Exactly solvable pieces for the spin-3/2 Heisenberg model on a partly triangle-decorated square-kagome lattice, J = (1/2, 1, 2/3)

Spins 3/2 sit on the infinite square-kagome lattice with an extra site joined to both ends of each bond of one kind. Its 2D cell has ten sites (A1 to A4, B1, B2, C1 to C4), and B2(−1,0) is B2 shifted by (−1,0) cells. Each cell's 20 bonds form three symmetry classes:
class 1, J₁ = 1/2: A1–B1, A1–B2(−1,0), A2–B1(0,1), A2–B2(−1,0), A3–B1, A3–B2, A4–B1(0,1), A4–B2 (original bonds, making a connected net)
class 2, J₂ = 1: A1–A2, A1–A3, A2–A4, A3–A4 (original bonds, making squares)
class 3, J₃ = 2/3: A1–C1, A1–C2, A2–C1, A2–C4, A3–C2, A3–C3, A4–C3, A4–C4 (making octagons)
H = Σ J Sᵢ·Sⱼ counts each bond once, with ħ = 1. Bound the ground-state energy per site, e.

Decimal bounds are rounded outwards (lower ones down, upper ones up). Gaps and percentages come from the printed numbers.

Let cₖ be the mean of ⟨S·S⟩ over class k. The classes have 4/5, 2/5 and 4/5 bonds per site, so e = (2/5)c₁ + (2/5)c₂ + (8/15)c₃. An operator inequality on a small piece, averaged over its symmetry copies, constrains c₁, c₂ and c₃ in any state. Minimizing e under such constraints gives a lower bound. A piece's sites are numbered as listed, and a sum of spins shares its letter with its quantum number.

Single bonds allow −15/4 ≤ c₁, c₂, c₃ ≤ 9/4, so e ≥ −5, with the optimum c = (−15/4, −15/4, −15/4).

Stars.
(a) On the four-arm star {A1, A2, A3, C1, C2}, K = S₂+S₃+S₄+S₅ and T = S₁+K give S₁·K = (1/2)T(T+1) − (1/2)K(K+1) − 15/8, with minimum −21/2 at (K, T) = (6, 9/2) (next −9 at (5, 7/2), then −15/2 at (4, 5/2)). Its bonds 1–2, 1–3 (class 2) and 1–4, 1–5 (class 3) give 2c₂ + 2c₃ ≥ −21/2, which the last optimum's −15 violates.
(b) The four-arm star {A1, B1, C1, C2, B2(−1,0)} has the levels of (a). Its bonds 1–2, 1–5 (class 1) and 1–3, 1–4 (class 3) give 2c₁ + 2c₃ ≥ −21/2, which the last optimum's −15 violates.
(c) On the six-arm star {A1, A2, A3, B1, C1, C2, B2(−1,0)}, K = S₂+…+S₇ and T = S₁+K give S₁·K = (1/2)T(T+1) − (1/2)K(K+1) − 15/8, with minimum −15 at (K, T) = (9, 15/2) (next −27/2 at (8, 13/2), then −12 at (7, 11/2)). Its bonds 1–4, 1–7 (class 1), 1–2, 1–3 (class 2) and 1–5, 1–6 (class 3) give 2c₁ + 2c₂ + 2c₃ ≥ −15, which the last optimum's −45/2 violates.
By (a), (b) and (c), e = (1/15)(2c₂ + 2c₃) + (1/15)(2c₁ + 2c₃) + (2/15)(2c₁ + 2c₂ + 2c₃) ≥ −7/10 − 7/10 − 2 = −17/5, now at c = (−9/4, −9/4, −3).

Simplices.
(d) On the triangle {A1, A3, B1}, T = S₁+S₂+S₃ gives S₁·S₂ + S₁·S₃ + S₂·S₃ = (1/2)T(T+1) − 45/8, with minimum −21/4 at T = 1/2 (next −15/4 at 3/2, then −5/4 at 5/2). Its bonds 1–3, 2–3 (class 1) and 1–2 (class 2) give 2c₁ + c₂ ≥ −21/4, which the last optimum's −27/4 violates.
(e) The triangle {A1, A2, C1} has the levels of (d). Its bonds 1–2 (class 2) and 1–3, 2–3 (class 3) give c₂ + 2c₃ ≥ −21/4, which the last optimum's −33/4 violates.
The new optimum also rests on a piece of an earlier kind.
(f) The four-arm star {B1, A1, A3, A2(0,−1), A4(0,−1)} has the levels of (a). Its four bonds of class 1 give 4c₁ ≥ −21/2, which the last optimum's −9 satisfies.
By (f), (d) and (e), e = (1/30)(4c₁) + (2/15)(2c₁ + c₂) + (4/15)(c₂ + 2c₃) ≥ −7/20 − 7/10 − 7/5 = −49/20, now at c = (−21/8, 0, −21/8).

Complete multipartite pieces gain nothing, as c = (−21/8, 0, −21/8) still satisfies both inequalities kept for these pieces: 2c₁ + 2c₃ ≥ −12, from equal weights on the square {A1, A2, C1, B2(−1,0)} (opposite corners first); and 4c₂ ≥ −12, from equal weights on the square {A1, A4, A2, A3} (opposite corners first).

Pieces with weighted inner bonds.
(g) On the bow tie {A1, A2, B2(−1,0), A3, B1}, K = S₂+S₃, L = S₄+S₅, M = K+L and T = S₁+M give 4S₁·M + 3S₄·S₅ + 3S₂·S₃ = 2T(T+1) − 2M(M+1) + (3/2)L(L+1) + (3/2)K(K+1) − 30, with minimum −69/2 at (K, L, M, T) = (1, 1, 2, 1/2), (1, 2, 3, 3/2) and (2, 2, 4, 5/2) (next −63/2), up to swapping like groups of sites. Its bonds 1–3, 1–5, 2–3, 4–5 (class 1) and 1–2, 1–4 (class 2), counted with their weights, give 14c₁ + 8c₂ ≥ −69/2, which the last optimum's −147/4 violates.
(h) The bow tie {A1, A2, C1, A3, C2} has the levels of (g). Its bonds 1–2, 1–4 (class 2) and 1–3, 1–5, 2–3, 4–5 (class 3), counted with their weights, give 8c₂ + 14c₃ ≥ −69/2, which the last optimum's −147/4 violates.
(i) On the 7-site piece {A1, A2, C1, B2(−1,0), A3, B1, C2}, K = S₃+S₄, L = S₂+K, M = S₆+S₇, N = S₅+M, P = L+N and T = S₁+P give 7S₁·P + 3S₅·M + 3S₂·K = (7/2)T(T+1) − (7/2)P(P+1) + (3/2)N(N+1) − (3/2)M(M+1) + (3/2)L(L+1) − (3/2)K(K+1) − 195/8, with minimum −84 at (K, L, M, N, P, T) = (3, 5/2, 3, 5/2, 5, 7/2), (3, 5/2, 3, 7/2, 6, 9/2) and (3, 7/2, 3, 7/2, 7, 11/2) (next −81), up to swapping like groups of sites. Its bonds 1–4, 1–6, 2–4, 5–6 (class 1), 1–2, 1–5 (class 2) and 1–3, 1–7, 2–3, 5–7 (class 3), counted with their weights, give 20c₁ + 14c₂ + 20c₃ ≥ −84, which the last optimum's −105 violates.
By (g), (h) and (i), e = (23/3255)(14c₁ + 8c₂) + (18/1085)(8c₂ + 14c₃) + (7/465)(20c₁ + 14c₂ + 20c₃) ≥ −529/2170 − 621/1085 − 196/155 = −129/62, now at c = (−189/124, −51/31, −189/124).

Trial states give upper bounds.
Point the spins in a plane, with A1 at 0°, A2 at 110°, A3 at 110°, A4 at 0°, B1 at 235°, B2 at 235°, C1 at 235°, C2 at 235°, C3 at 235°, C4 at 235° in every cell. Then c₁ = (9/4)cos 125°, c₂ = (9/4)cos 110° and c₃ = (9/4)cos 125°, so e ≤ −1.5123.
Put B1, B2, C1, C2, C3 and C4 down and A1, A2, A3 and A4 up in every cell. Then 8 of 8, 0 of 4 and 8 of 8 bonds are antiparallel, so c = (−9/4, 9/4, −9/4) and e ≤ −6/5 = −1.2.
On each antiparallel bond, with i up and j down, now apply exp(−2iθ SˣᵢSʸⱼ), and write s = sin θ, u = cos θ. These gates commute, and a partner of spin S shortens a site's mean spin by u^(2S). Summing 2S over a site's partners gives m = 12 (A1, A2, A3, A4, B1, B2) and 6 (C1, C2, C3, C4). With g = uᵐ⁻¹, a gated bond's ⟨S·S⟩ is multiplied by gᵢgⱼ + s(gᵢ + gⱼ), and any other's by u^(2S) for each partner that its ends don't share:
  c₁ = −(9/4)u²² − (9/2)su¹¹
  c₂ = (9/4)u¹²
  c₃ = −(9/4)u¹⁶ − (9/4)su⁵ − (9/4)su¹¹
At s = 0.14, c ≈ (−2.3748, 1.9980, −2.5028) and e ≤ −1.4855.
Or isolate the square {A1, A4, A2, A3}, repeated in every cell, and leave the other six spins unpolarized. Rotation-averaged ground states make all other bonds vanish. On {A1, A4, A2, A3}, K = S₁+S₂, L = S₃+S₄ and T = K+L give K·L = (1/2)T(T+1) − (1/2)L(L+1) − (1/2)K(K+1), with minimum −12 at (K, L, T) = (3, 3, 0). So e ≤ (−12)/10 = −6/5 = −1.2.

Each row keeps the pieces above it, except in the last column. Gaps run from the exact fractions above to the −1.5123 of the coplanar state, relative to its magnitude.
pieces added | inequalities kept for these pieces (the strongest for each left side) | e ≥ | gap | e ≥ from these and single bonds
single bonds | 6 | −5.0000 | 231% | −5.0000
stars | 16 | −3.4000 | 125% | −3.4000
simplices | 2 | −2.4500 | 62% | −2.6000
complete multipartite pieces | 2 | −2.4500 | 62% | −4.1000
pieces with weighted inner bonds | 134 | −2.0807 | 38% | −2.0807
The last column also rests on:
  for simplices, e = (2/15)c₃ + (1/5)(2c₁ + c₂) + (1/5)(c₂ + 2c₃) ≥ −1/2 − 21/20 − 21/20 = −13/5
  for complete multipartite pieces, e = (2/15)c₃ + (1/5)(2c₁ + 2c₃) + (1/10)(4c₂) ≥ −1/2 − 12/5 − 6/5 = −41/10
Of the inequalities kept in all rows together, 143 aren't printed above, as no bound in the table needs them.

So −2.0807 ≤ e ≤ −1.5123. The coplanar state, with c ≈ (−1.29055, −0.76955, −1.29055), leaves slack 10.2759 in (g), 10.2759 in (h) and 21.6043 in (i). Multiplied by 23/3255, 18/1085 and 7/465, that is 13%, 30% and 57% of the gap of 0.5684. With e ≤ −1.5123, single bonds and the lettered inequalities force −2.625 ≤ c₁ ≤ 0.398; c₃ ≤ 0.219.

Varying J₃ alone also uses:
  c₂ + 4c₃ ≥ −39/4, from weights 2 (1–2, 1–3) and 1 (2–3) on the triangle {C1, A1, A2}
  7c₁ + 8c₂ ≥ −117/4, from weights 4 (1–2, 1–3, 1–4) and 3 (3–4) on the tailed triangle {A1, A2, A3, B1}
  16c₁ + 10c₂ + 16c₃ ≥ −66, from weights 5 (1–2, 1–3, 1–4, 1–5, 1–6, 1–7) and 3 (2–3, 2–4, 5–6, 5–7) on the 7-site piece {A1, A2, C1, B2(−1,0), A3, B1, C2}
The bound is then a broken line:
J₃ | optimal c | e ≥
0 to 3/8 | (−3/4, −3, −3/4) | −3/2 − (3/5)J₃
3/8 to 61/80 | (−189/124, −51/31, −189/124) | −393/310 − (189/155)J₃
61/80 to 53/64 | (−45/28, −1, −53/28) | −73/70 − (53/35)J₃
53/64 to 5/4 | (−53/32, −1/12, −29/12) | −167/240 − (29/15)J₃
5/4 to 2 | (−189/80, 9/5, −231/80) | −9/40 − (231/100)J₃